A moment hierarchy for spins 3/2 on a polyhedron of 12 quadrilaterals and 8 hexagons

All 30 sites have spin s = 3/2. H = Σ J Sᵢ·Sⱼ over 48 bonds:
J = 1 on the path 1–2–…–30, 1–8, 1–10, 2–5, 3–12, 4–21, 6–23, 7–24, 9–26, 11–14, 11–26, 12–21, 13–16, 15–30, 17–20, 18–29, 19–22, 22–25, 25–28, 27–30
It has 1.2×10¹⁸ states and 12 site symmetries. Enclose its ground-state energy E₀.

Bounds are rounded outwards (lower ones down, upper ones up). Gaps and percentages come from the printed bounds.

Luttinger–Tisza. As a matrix, J + diag(μ) ⪰ 0 for μ = 3 on {1…10,13…20,23,24,27,28,29,30} and 4 on {11,12,21,22,25,26}. Then H + ½Σ μSᵢ² is a sum of squares, and E₀ ≥ −½Σ μ s(s+1) = −½(24×3×3.75 + 6×4×3.75) ≥ −180.00. With s² instead, unentangled states have ⟨H⟩ ≥ −108.00.

Or split H into solvable pieces and their symmetry images, and add up the minima. S(A) sums the spins on the sites A:
  0.5 S₁₁·S(10,12,14,26) ≥ −0.5×(3/2)×(6 + 1) = −5.25 [6 images]
  0.5 S₁·S(2,8,10) ≥ −0.5×(3/2)×(9/2 + 1) = −4.125 [12 images]
  0.5 S₃·S(2,4,12) ≥ −0.5×(3/2)×(9/2 + 1) = −4.125 [12 images]
Pairs in several pieces get their full J: 2×0.5 = 1 on 1–2, 1–8, 1–10, 3–4, 3–12, 11–12 (and pairs equivalent by symmetry). So E₀ ≥ −6×5.25 − 12×4.125 − 12×4.125 = −130.5. Luttinger–Tisza's optimum would make 0.5 S₁₁·S(10,12,14,26) ≈ −7.5, below its minimum.

Matrix-product states of spin 0 keeping 10, 30, 100 and 300 multiplets (94 s) certify E₀ ≤ −120.98, −123.17, −123.78 and −123.86. From below, minimize ⟨H⟩ over moments that obey ⟨O†O⟩ ≥ 0 for O in a growing span of operators, and two commutator conditions that any ground state meets. Quadratics are Sᵢ·Sⱼ, Sᵢ×Sⱼ and the symmetric traceless tensors SᵢᵃSⱼᵇ (also with i = j). Gaps are relative to the best trial energy, −123.86:
  the identity and the 30 spins, which is Luttinger–Tisza with the best μ (45 moments, <0.1 s): E₀ ≥ −180.00, gap 45%
  + quadratics on the 48 bonds (518 moments, 0.4 s): E₀ ≥ −125.90, gap 1.6%
  + quadratics on 132 pairs within distance 2 (2297 moments, 10 s): E₀ ≥ −125.02, gap 0.94%
  + ⟨[H, Sᵢ·Sⱼ×Sₖ]⟩ = 0 on connected sites (2297 moments, 10 s): no gain at this precision
  + ⟨[O†, [H, O]]⟩ ≥ 0 on bonds (2297 moments, 12 s): no gain at this precision
So −4.168 ≤ E₀/30 ≤ −4.128. Entanglement gains at least −108 + 123.86 = 15.86, and the enclosure's width, 1.16, is 7.3% of that.

The quadratics gain 54.98 in reaching −125.02. That bound falls to −129.91 (9% of the gain lost) without Sᵢ·Sⱼ, falls to −157.73 (59% of the gain lost) without Sᵢ×Sⱼ and barely changes without the tensors.

Uncertified mean ⟨Sᵢ·Sⱼ⟩ in the last relaxation (trial state in brackets), for 96 of the 435 pairs:
  distance 1: −2.60 (−2.56) on 6 pairs like 1–2, −2.65 (−2.63) on 6 pairs like 1–8, −2.67 (−2.64) on 12 pairs like 1–10, −2.71 (−2.69) on 6 pairs like 3–4, −2.54 (−2.51) on 12 pairs like 3–12, −2.47 (−2.45) on 6 pairs like 11–12
  distance 2: 2.00 (1.99) on 12 pairs like 1–3
  distance 3: −1.99 (−1.94) on 12 pairs like 1–4
  distance 4: 1.84 (1.79) on 12 pairs like 1–13
  distance 5: −1.81 (−1.74) on 12 pairs like 1–16
The pieces' gap of 5.4% arises as the trial state's unrounded correlations give 0.5 S₁₁·S(10,12,14,26) ≈ −4.97 against −5.25, 0.5 S₁·S(2,8,10) ≈ −3.92 against −4.125 and 0.5 S₃·S(2,4,12) ≈ −3.92 against −4.125.

With ⟨H⟩ at most the trial energy, quadratics and commutators certify that in any ground state ⟨Sᵢ·Sⱼ⟩, averaged over the 6 pairs like 11–12, is in [−2.61, −2.2], out of [−3.75, 2.25]. Likewise S(S+1) ≤ 16.5, so the total spin is at most 3. As no loop is frustrated, Lieb–Mattis does better, and gives exactly 0.